The ³T terms of g¹² with a reversed quadrupole force: a test of Hund's first rule by pair counting

Twelve electrons occupy the 18 states of one l = 4 shell, without spin–orbit coupling. With n_λ the number of pairs of orbital angular momentum λ,
H = 79 n₀ − 100 n₁ − 46 n₂ − 53 n₃ + 23 n₄ + 31 n₅ + 72 n₆ − 2 n₇ − 38 n₈,
scaled and rounded from Coulomb repulsion on a sphere's surface, with the monopole part dropped and the quadrupole part reversed. Bound E, the lowest of the three ³T terms, and compare it with the term that Hund's rules pick.

Bounds are rounded outwards (lower ones down, upper ones up), the certificate's collected terms down, and the distance to Hund's term down. Gaps and percentages come from the printed numbers.

Hund's term ⁷M occurs once and contains the determinant with m = 4, …, −4 up and m = 4, 3, 2 down. That has n₀ = 1/3, n₁ = 4, n₂ = 5/3, n₃ = 28/3, n₄ = 3, n₅ = 599/39, n₆ = 13/3, n₇ = 290/13 and n₈ = 17/3, so E(⁷M) ≈ −347.82.

Minimizing ⟨H⟩ over mean n_λ ≥ 0, under conditions that every state obeys, bounds E from below. Of the 66 pairs, spin 1 makes Y = n₁ + n₃ + n₅ + n₇ = S(S + 1)/2 + 3·12·10/8 = 46 triplets. L = 14 fixes X = 2 n₁ + 6 n₂ + 12 n₃ + 20 n₄ + 30 n₅ + 42 n₆ + 56 n₇ + 72 n₈ at 210 + 12·10·20 = 2610. So E ≥ −3403.7, at n₁ = 703/27, n₇ = 539/27 and n₈ = 20. The squares of the charge and spin multipoles of rank k ≤ 8 can't be negative: G_k = 12 + 2 Σ R_k n_λ ≥ 0 and G′_k = 36 + 2 (Σ_(λ odd) − 3 Σ_(λ even)) R_k n_λ ≥ 0, with the 6j symbol R_k = 9(−1)^λ{4 4 λ; 4 4 k}. The six holes form pairs too. In a channel of w = 2λ + 1 (singlet) or 3(2λ + 1) (triplet) states, reordering the operators counts h_λ = n_λ + w(1 − 2·12/18) ≥ 0 of them, so n₀ ≥ 1/3, n₁ ≥ 3, n₂ ≥ 5/3, n₃ ≥ 7, n₄ ≥ 3, n₅ ≥ 11, n₆ ≥ 13/3, n₇ ≥ 15 and n₈ ≥ 17/3. With v particles unpaired (the seniority), the quasi-spin Casimir gives n₀ = (12 − v)(8 − v)/36. Only v = 6 occurs here, so n₀ = 1/3.

Each step imposes the violated condition that raises the bound most. Only the closest runners-up are named, and bounds come from the unrounded minima.
1. G₈ = 12 + (24310 n₀ − 19448 n₁ + 12376 n₂ − 6188 n₃ + 2380 n₄ − 680 n₅ + 136 n₆ − 17 n₇ + n₈)/12155 is −29.7 there. Imposing G₈ ≥ 0 gives E ≥ −2316.8, at n₂ ≈ 2.41, n₃ ≈ 28.34, n₇ ≈ 17.66 and n₈ ≈ 17.59. In its place, n₅ ≥ 11 would give −2521.6, G′₃ (which was −51) would give −2592.5 and G′₁ (which was −94) would give −2611.9.
2. Imposing n₅ ≥ 11 gives E ≥ −1726.2, at n₂ ≈ 0.891, n₃ ≈ 24.12, n₅ = 11, n₇ ≈ 10.88 and n₈ ≈ 19.11. In its place, n₆ ≥ 13/3 would give −1749.0, G′₂ (which was −23) would give −1808.4 and n₄ ≥ 3 would give −2044.8.
3. G′₂ = 36 − (4620 n₀ − 1309 n₁ + 2649 n₂ − 334 n₃ − 690 n₄ + 665 n₅ − 2373 n₆ + 392 n₇ + 2352 n₈)/770 is −30.0 there. Imposing G′₂ ≥ 0 gives E ≥ −1054.4, at n₁ ≈ 0.251, n₃ ≈ 21.65, n₅ = 11, n₆ ≈ 5.12, n₇ ≈ 13.10 and n₈ ≈ 14.88. In its place, n₆ ≥ 13/3 would give −1158.4.
4. Imposing n₀ ≥ 1/3 gives E ≥ −1011.1, at n₀ = 1/3, n₁ ≈ 1.25, n₃ ≈ 19.83, n₅ = 11, n₆ ≈ 5.20, n₇ ≈ 13.92 and n₈ ≈ 14.46. In its place, n₄ ≥ 3 would give −1025.7.
5. Imposing n₄ ≥ 3 gives E ≥ −982.4, at n₀ = 1/3, n₁ ≈ 3.00, n₃ ≈ 15.41, n₄ = 3, n₅ = 11, n₆ ≈ 3.32, n₇ ≈ 16.58 and n₈ ≈ 13.35. In its place, G′₁ (which was −57) would give −1005.7.
6. Imposing n₆ ≥ 13/3 gives E ≥ −848.8, at n₀ = 1/3, n₁ ≈ 3.38, n₃ ≈ 14.27, n₄ = 3, n₅ = 11, n₆ = 13/3, n₇ ≈ 17.36 and n₈ = 37/3. In its place, G′₁ (which was −38) would give −978.9.
7. G′₁ = 36 + (60 n₀ − 19 n₁ + 51 n₂ − 14 n₃ + 30 n₄ − 5 n₅ − 3 n₆ + 8 n₇ − 48 n₈)/10 is −31.5 there. Imposing G′₁ ≥ 0 gives E ≥ −839.5, at n₀ = 1/3, n₁ ≈ 7.73, n₂ = 105/44, n₃ ≈ 5.34, n₄ = 3, n₅ = 11, n₆ = 13/3, n₇ ≈ 21.93 and n₈ ≈ 9.95. In its place, n₂ ≥ 5/3 would give −842.3.
8. G₃ = 12 − (770 n₀ + 539 n₁ + 167 n₂ − 191 n₃ − 365 n₄ − 245 n₅ + 119 n₆ + 392 n₇ − 196 n₈)/385 is −6.63 there. Imposing G₃ ≥ 0 gives E ≥ −734.7, at n₀ = 1/3, n₁ ≈ 4.77, n₂ = 105/44, n₃ ≈ 8.98, n₄ = 3, n₅ = 11, n₆ = 13/3, n₇ ≈ 21.25 and n₈ ≈ 9.95. In its place, n₃ ≥ 7 would give −791.7.
Now all 25 hold. For a certificate, subtract the conditions with rounded multipliers, collect terms, and give all 66 pairs the lowest coefficient:
H ≥ H − 51.128 h₅ − 149.13 h₀ − 48.623 h₄ − 119.79 h₆ − 9.0382 G′₁ − 15.806 G₃ − 29.544 (Y − 46) − 1.2511 (X − 2610)
≥ 5386.424 − 92.748 n₀ − 92.746 n₁ − 92.746 n₂ − 92.746 n₃ − 92.745 n₄ − 92.745 n₅ − 92.740 n₆ − 92.743 n₇ − 92.743 n₈
≥ 5386.424 − 66·92.748 ≥ −735.0. The unrounded certificate, which isn't printed, proves the stronger −734.7.

The best ³T vector in 9 determinants, with n_λ ≈ 0.33, 3.85, 1.99, 7.94, 3.50, 13.40, 5.44, 20.81, 8.74, gives E ≤ −357.4. Its excess of 377.6 over −735.0 comes from the certificate's terms (multiplier times value in the unrounded state), led by 119.79·1.10 for h₆ (35%), 51.128·2.40 for h₅ (32%), 9.0382·6.60 for G′₁ (16%), 15.806·2.44 for G₃ (10%) and 48.623·0.496 for h₄ (6%). The other 1% is rounding and smaller terms. The linear program (5 ms) leaves a gap of 3972% of 9.5, that vector's distance to ⁷M. For O cubic in the fermion operators, O†O + OO† ≥ 0 has no three-body part. These T1 and T2 conditions (0.1 s) raise the bound to −510.5 (gap 1612%).
So −162.7 ≤ E − E(⁷M) ≤ −9.5, with the lower bound from the run with T1 and T2, whose own certificate isn't printed. The trial state proves that ⁷M isn't the ground term.

Lower and upper bounds on the lowest term of each of these types, measured from ⁷M:
term | how many | linear program | + T1, T2 | at most
³M | 20 | −537.0 | −397.2 | −213.2
³N | 14 | −512.0 | −358.3 | −166.6
³O | 13 | −484.5 | −315.5 | −132.7
³Q | 8 | −454.5 | −268.6 | −147.6
³R | 7 | −421.9 | −217.7 | −74.5
³T | 3 | −386.9 | −162.7 | −9.5
³U | 3 | −349.4 | −103.2 | 1.0
³V | 1 | −309.3 | −38.8 | 112.5
³W | 1 | −266.8 | 31.5 | 97.5